14 free fermions in a decomino

· A · · ·
· B C D E
F G H · ·
I · · · ·
J · · · ·

A to J are unit squares. Spinless fermions fill the lowest 14 levels λₙ of the continuum −∇² in their union, which has hard walls. Bound each level and the total energy. How evenly do they spread?

Bounds are rounded outwards (lower ones down, upper ones up). Gaps and percentages come from the printed bounds.

With area 10, the Li–Yau bound on the sum is 2π×14²/10 ≥ 123.1. Cutting the region into rectangles, and freeing each side that isn't entirely wall, lowers every level. A rectangle's levels are π² times the sum of (half-waves/length)² along x and y:

piece | size | hard on | levels/π²
AB | 1×2 | left, top | (1/2)² + (1/4)² = 5/16; (1/2)² + (3/4)² = 13/16; (1/2)² + (5/4)² = 29/16; too high: (3/2)² + (1/4)² = 37/16
C | 1×1 | top | 0 + (1/2)² = 1/4; 1 + (1/2)² = 5/4; 0 + (3/2)² = 9/4; too high: 1 + (3/2)² = 13/4
DE | 2×1 | right, bottom, top | (1/4)² + 1 = 17/16; (3/4)² + 1 = 25/16; too high: (5/4)² + 1 = 41/16
F | 1×1 | left, top | (1/2)² + (1/2)² = 1/2; too high: (1/2)² + (3/2)² = 5/2
GH | 2×1 | right, bottom | (1/4)² + (1/2)² = 5/16; (3/4)² + (1/2)² = 13/16; (5/4)² + (1/2)² = 29/16; too high: (1/4)² + (3/2)² = 37/16
IJ | 1×2 | left, right, bottom | 1 + (1/4)² = 17/16; 1 + (3/4)² = 25/16; too high: 1 + (5/4)² = 41/16

Hard partitions raise every level:

piece | size | levels/π²
A | 1×1 | 1 + 1 = 2; too high: 1 + 2² = 5
BCGH | 2×2 | (1/2)² + (1/2)² = 1/2; (1/2)² + 1 = 5/4; 1 + (1/2)² = 5/4; 1 + 1 = 2; (1/2)² + (3/2)² = 5/2; (3/2)² + (1/2)² = 5/2; 1 + (3/2)² = 13/4; (3/2)² + 1 = 13/4; too high: (1/2)² + 2² = 17/4
DE | 2×1 | (1/2)² + 1 = 5/4; 1 + 1 = 2; (3/2)² + 1 = 13/4; too high: (1/2)² + 2² = 17/4
FIJ | 1×3 | 1 + (1/3)² = 10/9; 1 + (2/3)² = 13/9; 1 + 1 = 2; 1 + (4/3)² = 25/9; too high: 1 + (5/3)² = 34/9

Crouzeix–Raviart levels μₙ on triangles of diameter at most h give 1/λₙ ≤ 1/μₙ + (0.1893h)² (Liu). This proves λ₁₇ ≥ 32.7, which lets the Lehmann–Goerisch method turn 16 piecewise polynomial Ritz functions into lower bounds. Level by level, there are four lower bounds and two upper ones:

n | ≥ cut | ≥ enclosing 5×5 box | ≥ Liu | ≥ Lehmann | ≤ Ritz | ≤ partitioned
1 | 2.46 | 0.78 | 4.24 | 4.2961 | 4.2962 | 4.94
2 | 3.08 | 1.97 | 8.52 | 8.6883 | 8.6885 | 10.97
3 | 3.08 | 1.97 | 9.90 | 10.0518 | 10.0520 | 12.34
4 | 4.93 | 3.15 | 10.42 | 10.5569 | 10.5570 | 12.34
5 | 8.01 | 3.94 | 11.68 | 11.8095 | 11.8097 | 12.34
6 | 8.01 | 3.94 | 12.79 | 12.9717 | 12.9719 | 14.26
7 | 10.48 | 5.13 | 14.51 | 14.7364 | 14.7365 | 19.74
8 | 10.48 | 5.13 | 15.57 | 15.8239 | 15.8241 | 19.74
9 | 12.33 | 6.71 | 17.72 | 18.0366 | 18.0368 | 19.74
10 | 15.42 | 6.71 | 19.35 | 19.7392 | 19.7393 | 19.74
11 | 15.42 | 7.10 | 21.58 | 22.0675 | 22.0678 | 24.68
12 | 17.88 | 7.89 | 22.66 | 23.2052 | 23.2065 | 24.68
13 | 17.88 | 7.89 | 23.61 | 24.1718 | 24.1725 | 27.42
14 | 22.20 | 9.86 | 26.42 | 27.1341 | 27.1371 | 32.08

Below, bracketing sums the cut and partitioned columns, and the finer Liu row and the last row sum theirs. The other rows are separate runs. Rows with a polynomial degree use Lehmann–Goerisch and Ritz, on meshes that are plain or graded towards the re-entrant corners. Liu's totals are compared with the last upper bound.

method | size | total ≥ | total ≤ | gap/upper | time
bracketing | 6 and 4 pieces | 151 | 256 | 41% | –
Liu, h = 0.50 | 220 edges | 172.4 | – | 23% | 30 ms
Liu, h = 0.13 | 3760 edges | 218.9 | – | 2.0% | 0.4 s
degree 2 | 61 functions | no bound, as Ritz value 16 is 36.08 | 250.2 | – | 5 ms
degree 3 | 151 functions | 216.4 | 225.3 | 4.0% | 20 ms
degree 3, graded | 559 functions | 221.4 | 224.0 | 1.2% | 40 ms
degree 5, graded | 2771 functions | 223.2890 | 223.2959 | 0.0031% | 0.2 s

A uniform gas would have 1.40 particles per unit area. The trial determinant has these densities, uncertified:

   · 1.03    ·    ·    ·
   · 1.67 1.68 1.33 1.07
1.41 1.77 1.36    ·    ·
1.49    ·    ·    ·    ·
1.19    ·    ·    ·    ·